Ising network of five spins with a mode that stretches one bond and shortens another

With Pauli matrices X, Y, Z, and no cut-off on the quanta, whose energy is the unit,
H = h + a†a + gV(a + a†), g = 1,
h = X₁ + X₂ + X₃ + X₄ + X₅ + Z₁Z₂ + Z₁Z₄ + Z₂Z₃ + Z₂Z₄ + Z₂Z₅ + Z₃Z₄ + Z₄Z₅,
V = Z₂Z₄ − Z₂Z₅.
Enclose the lowest energy E.

Bounds are rounded outwards (lower ones down, upper ones up). Gaps come from the printed numbers.

h has the lowest level −6.503. With |A|² = A†A, dropping |a + gV|² leaves h − V² ≥ −10.108, where
V² = 2 − 2Z₄Z₅.
The bound ignores the commutators
C = [h, V] = −2i(Y₂Z₄ + Z₂Y₄ − Y₂Z₅ − Z₂Y₅),
D = [V, C] = −8X₂ − 4(X₄ + X₅) + 8X₂Z₄Z₅,
C†C = 16 + 8(X₂X₄ + X₂X₅ − Y₄Y₅ − Z₄Z₅).

Eigenstates have ⟨[H, Va]⟩ = ⟨(C − V)a − gV²⟩ = 0. Adding cg times this and its adjoint turns the square into |a + g(1 − c)V − gcC|², and leaves h − g²[(1 + c²)V² − c(1 − c)D + c²C†C]. Its lowest level, a lower bound on E for any c, is at least −9.911 at c = 0.02, −9.841 at 0.03, −9.762 at 0.05, −9.918 at 0.1 and −10.498 at 0.15 (near the best of eleven values tried, 10 ms in all). For c = 0.05 the operator is
h − 1.0025V² + 0.0475D − 0.0025C†C = −2.045 + X₁ + X₃ + 0.62X₂ + 0.81(X₄ + X₅) + Z₁Z₂ + Z₁Z₄ + Z₂Z₃ + Z₂Z₄ + Z₂Z₅ + Z₃Z₄ − 0.02(X₂X₄ + X₂X₅ − Y₄Y₅) + 3.025Z₄Z₅ + 0.38X₂Z₄Z₅.

The adiabatic bound works with the coordinate q = (a + a†)/2 instead. The zero-point energy of an oscillator of frequency κ gives a†a ≥ (1 − κ²)q² − (1 − κ)/2, and what is left can be minimized at each q. The lowest level of h + 2qV is concave in q, so it lies above its chords, and its slope is at most 4 in size. At q = −2.4, −2, …, 2.4 it is at least −15.273, −13.703, −12.145, −10.604, −9.099, −7.675, −6.503, −6.209, −7.055, −8.359, −9.812, −11.326, −12.869. With κ = 0.05 the worst piece is −5.913 + 3.895q + 0.9975q² − 0.475, at q ≈ −1.952, so E ≥ −10.191. A finer and wider grid gives −10.190 at κ = 0.05, and a coherent state at q = −2 gives E ≤ −9.702.

Ritz gives −7.606 with 1 quantum, −8.341 with 2, −9.162 with 4, −9.663 with 8 and −9.7142313 with 16. From below, E ≥ x if every 32×32 pivot Fₙ = h + n − x − (n + 1)g²VFₙ₊₁⁻¹V is positive, where a completed square shows Fₙ ≥ n/2 for large n. With that and Ritz at 35 quanta, E is in [−9.7142388, −9.7142387] (70 ms). Relative to the shift from h's level (≈ 3.21) the gaps are 12% (square), 1.5% (commutator) and 15% (adiabatic).

uncertified means | h | V² | D | C†C
lowest level at c = 0 | −6.30 | 3.81 | 11.64 | 24.70
at c = 0.05 | −6.06 | 3.88 | 5.28 | 24.46
Ritz state, with ⟨a†a⟩ ≈ 3.8 | −5.90 | 3.93 | 3.34 | 24.69

As g varies, with the lower bounds on the left:
g | square | commutator (c) | adiabatic (κ) | E | coherent state
0.25 | −6.708 | −6.645 (0.15) | −6.855 (0.65) | [−6.620, −6.619] | −6.594
0.5 | −7.346 | −7.144 (0.15) | −7.460 (0.3) | [−7.077, −7.076] | −7.036
0.75 | −8.468 | −8.152 (0.1) | −8.545 (0.1) | [−8.095, −8.094] | −8.073
1 | −10.108 | −9.762 (0.05) | −10.190 (0.05) | [−9.715, −9.714] | −9.702
1.5 | −14.964 | −14.619 (0.03) | −15.090 (0.05) | [−14.595, −14.594] | −14.591
2 | −21.889 | −21.587 (0.02) | −22.044 (0) | [−21.545, −21.544] | −21.543